Temple and Schur bounds for Cu₃Mn as an open chain of 4

Sites 1, 3, 4 are Cu²⁺ (s = 1/2); site 2 is Mn²⁺ (s = 5/2). H = Σ J Sᵢ·Sⱼ over 3 bonds (model values, cm⁻¹):
J = 26 on 3–4
J = 12 on 2–3
J = 9 on 1–2
Bound E(S), the lowest energy of total spin S, and find the ground state's spin.

Bounds are rounded outwards (lower ones down, upper ones up), and the terms of Schur's sum are rounded up. Errors and differences come from the printed numbers.

With S(…) summing spins, H is H₀ = 9 S₁·S₂ + 12 S(1,2,4)·S₃ plus V = −12 S₁·S₃ + 14 S₃·S₄. If S(1,2) and S(1,2,4) have spins a and b, H₀ has Kambe's levels ε = 4.5 a(a+1) − 6 b(b+1) + 6 S(S+1) − 47.25. Piece by piece,
  −12 S₁·S₃ ≥ −12×(1/2)×(1/2) = −3
  14 S₃·S₄ ≥ −14×(1/2)×(1/2 + 1) = −10.5
So V ≥ −3 − 10.5 = −13.5.

By Weyl, a sector's nth level is at least its nth ε − 13.5; ρ is this bound for n = 2. Its first Kambe state has ⟨H⟩ = η ≥ E, where each bond of V adds J × projection factors × the dot product of the groups it joins. V's squared elements w to other states follow from 6j symbols, and only nonzero ones are listed. Temple gives E ≥ η − Σw/(ρ − η) if η < ρ. The Schur complement gives E ≥ L if L < ρ and Σ w/(ε − 13.5 − L) ≤ η − L.

S = 2, 3 multiplets: (a, b) = (2, 5/2) at ε = −36.75, (3, 5/2) at −9.75, (2, 3/2) at −6.75.
  η = −36.75 − 12×(−2/15)×(−7/4) + 14×(1/5)×(−7/4) = −44.45, and ρ = −23.25.
  To (3, 5/2) at −9.75: w = 12²×7/720 = 1.4
  To (2, 3/2) at −6.75: w = (−12 + 6×14)²×1/150 = 34.56
  Temple: E ≥ −44.45 − 35.96/21.2 ≥ −46.15.
  Schur: L = −45.87 works, as 1.4/22.62 + 34.56/25.62 ≤ 0.062 + 1.349 = 1.411 ≤ 1.42.

S = 1, 1 multiplet: (a, b) = (2, 3/2) at ε = −30.75.
  η = −30.75 − 12×(−1/5)×(−5/4) + 14×(−1/5)×(−5/4) = −30.25, which is E.

Diagonalization certifies −45.452 ≤ E(2) ≤ −45.451. Errors from that upper end, relative to η − E ≈ −44.45 + 45.451 = 1.001, with Schur and Ritz keeping the lowest Kambe states exactly:
  Weyl: ≥ −50.25 (479%)
  Temple: ≥ −46.15 (70%)
  1 state: ≥ −45.87 (42%), ≤ −44.45 (100%)
  2 states: ≥ −45.95 (50%), ≤ −44.48 (97.0%)
Schur's bound holds at every size, but need not rise with it.
Second-order perturbation theory, −44.45 − 1.4/27 − 34.56/30 ≈ −45.65, is too low by 20% of η − E.

For other spins Weyl gives E(3) ≥ −29.25 from (3, 7/2), E(4) ≥ 18.75 from (3, 7/2). So S = 2 is lowest, by between −30.25 + 45.451 = 15.201 and −30.25 + 45.452 = 15.202 cm⁻¹.